A ground-state bootstrap for a spin-½ chain with XX, ZZ and Z terms

Each site n ∈ ℤ has a spin ½, with Pauli matrices Xₙ, Yₙ, Zₙ, and

H = Σₙ [−XₙXₙ₊₁ − 2 ZₙZₙ₊₁ + Zₙ].

Without a trial state, bound ⟨ZₙZₙ₊₁⟩ and the energy per site, e, in every translation-invariant ground state.

Bounds are rounded outwards (lower ones down, upper ones up). Widths and percentages come from the printed bounds.

A ground state is stationary and no local operator A can lower its energy, so ⟨[H, A]⟩ = 0 and ⟨A†[H, A]⟩ ≥ 0. Here

[H, Xₙ] = 2i(Yₙ − 2Zₙ₋₁Yₙ − 2YₙZₙ₊₁),
[H, Yₙ] = 2i(−Xₙ − Xₙ₋₁Zₙ + 2Zₙ₋₁Xₙ + 2XₙZₙ₊₁ − ZₙXₙ₊₁),
[H, Zₙ] = 2i(Xₙ₋₁Yₙ + YₙXₙ₊₁).

A semidefinite program over locally translation-invariant density matrices on three spins gives only ⟨ZₙZₙ₊₁⟩ ≥ −1. Each line adds one equation, or the real part of one inequality, rescaled and with its strings translated to the origin. It was picked for its gain and brevity, from up to 12 violated ones tried at that step. Its value at the previous optimum and the program's new bound follow. Any last steps that gained almost nothing are left out.
- A = 2X₁ + iY₁Z₂: ⟨Z₁ − 2X₁X₂ − 20Z₁Z₂ + 8Z₁Z₃⟩ ≤ −8 (was 28.00), and now ⟨ZₙZₙ₊₁⟩ ≥ −0.011.
- A = 2X₁X₂ − iX₁Y₂ − Y₁Y₂: ⟨4Z₁ − 2X₁X₂ − 9Z₁Z₂ − 8Z₁Z₃ − Z₁X₂X₃ − 6Z₁Z₂Z₃⟩ ≤ −3 (was 7.21), and now ⟨ZₙZₙ₊₁⟩ ≥ 0.197.
- A = 2X₁ − iY₁ + iZ₁Y₂: ⟨11Z₁ − 5X₁X₂ − Y₁Y₂ + 24Z₁Z₂ + 2X₁X₂Z₃ − X₁Z₂X₃ + 2Z₁Y₂Y₃⟩ ≥ 4 (was 0.45), and now ⟨ZₙZₙ₊₁⟩ ≥ 0.216.
- A = 2X₁ − X₁Z₂ + iZ₁Y₂: ⟨15Z₁ + 5X₁X₂ + Y₁Y₂ − 28Z₁Z₂ − X₁Z₂X₃ − 2Y₁Y₂Z₃ − 2Z₁X₂X₃ + 8Z₁Z₂Z₃⟩ ≤ 0 (was 5.33), and now ⟨ZₙZₙ₊₁⟩ ≥ 0.228.

Starting afresh from ⟨ZₙZₙ₊₁⟩ ≤ 1:
- A = 2Z₁ + 2Z₂ − iY₁X₂: ⟨Z₁ − 9X₁X₂ + 4Y₁Y₂ + 2X₁X₃⟩ ≤ −2 (was 0.00), and now ⟨ZₙZₙ₊₁⟩ ≤ 0.996.
- A = X₁Y₂: ⟨Z₁ + X₁X₂ − Y₁Y₂ − 2X₁X₂Z₃ + X₁Z₂X₃ + 2Z₁Y₂Y₃⟩ = 0 (was −0.52), and now ⟨ZₙZₙ₊₁⟩ ≤ 0.992.

Starting afresh from e ≤ 2.250:
- A = X₂ + iZ₁Y₂: ⟨X₁X₂ + 4Z₁Z₂ − 2Z₁Z₃⟩ ≥ 2 (was −5.51), and now e ≤ 0.001.
- A = 2X₁X₂ − iX₁Y₂ − 2Y₁Y₂: ⟨9Z₁ − 5X₁X₂ − 14Z₁Z₂ − 16Z₁Z₃ − 2Z₁X₂X₃ − 8Z₁Z₂Z₃⟩ ≤ −4 (was 16.00), and now e ≤ −0.443.
- A = 2Z₁ − iX₁Y₂ − iY₁X₂: ⟨4Z₁ − 6X₁X₂ + Y₁Y₂ − 2Z₁Z₂ + 2X₁X₃ − 4Z₁Z₃⟩ ≤ −2 (was 1.82), and now e ≤ −0.678.

The state may be averaged over complex conjugation and over the Pauli strings that commute with H, which settles many equations. With the remaining ones that fit the window (for single strings A within it), and the inequalities of all A on k adjacent spins, the bounds are as follows. Widths are those of e, relative to the estimate |e| ≈ 3.08356 from the trial state below.

spins | k | equations | ⟨ZₙZₙ₊₁⟩ | e | width / |e| | time
3 | 2 | 2 | 0.451 to 0.987 | −3.098 to −1.046 | 67% | 0.06 s
4 | 3 | 10 | 0.9691 to 0.9744 | −3.088 to −3.071 | 0.55% | 0.2 s
5 | 3 | 44 | 0.9713 to 0.9727 | −3.0841 to −3.0789 | 0.17% | 0.6 s
6 | 3 | 184 | 0.97154 to 0.97221 | −3.0837 to −3.0798 | 0.13% | 7 s

A matrix-product state of bond dimension 16 has ⟨ZₙZₙ₊₁⟩ = 0.9720 and proves e ≤ −3.08356. On six spins:

conditions | ⟨ZₙZₙ₊₁⟩
equations only | −0.964 to 0.97221
equations, k = 1 | 0.059 to 0.97221
equations, k = 2 | 0.641 to 0.97221
equations, k = 3 | 0.97154 to 0.97221
e ≤ −3.08356 only | 0.9696 to 0.9741
equations, k = 3, e ≤ −3.08356 | 0.97181 to 0.97206

The interval from commutators, of width 0.00067, is 6.7 times narrower than the one from the trial energy, of width 0.0045. Without a trial state, the best bounds are 0.97154 ≤ ⟨ZₙZₙ₊₁⟩ ≤ 0.97221 and −3.0837 ≤ e ≤ −3.0798. They come from the first table's row for six spins. The programs' certificates are not printed.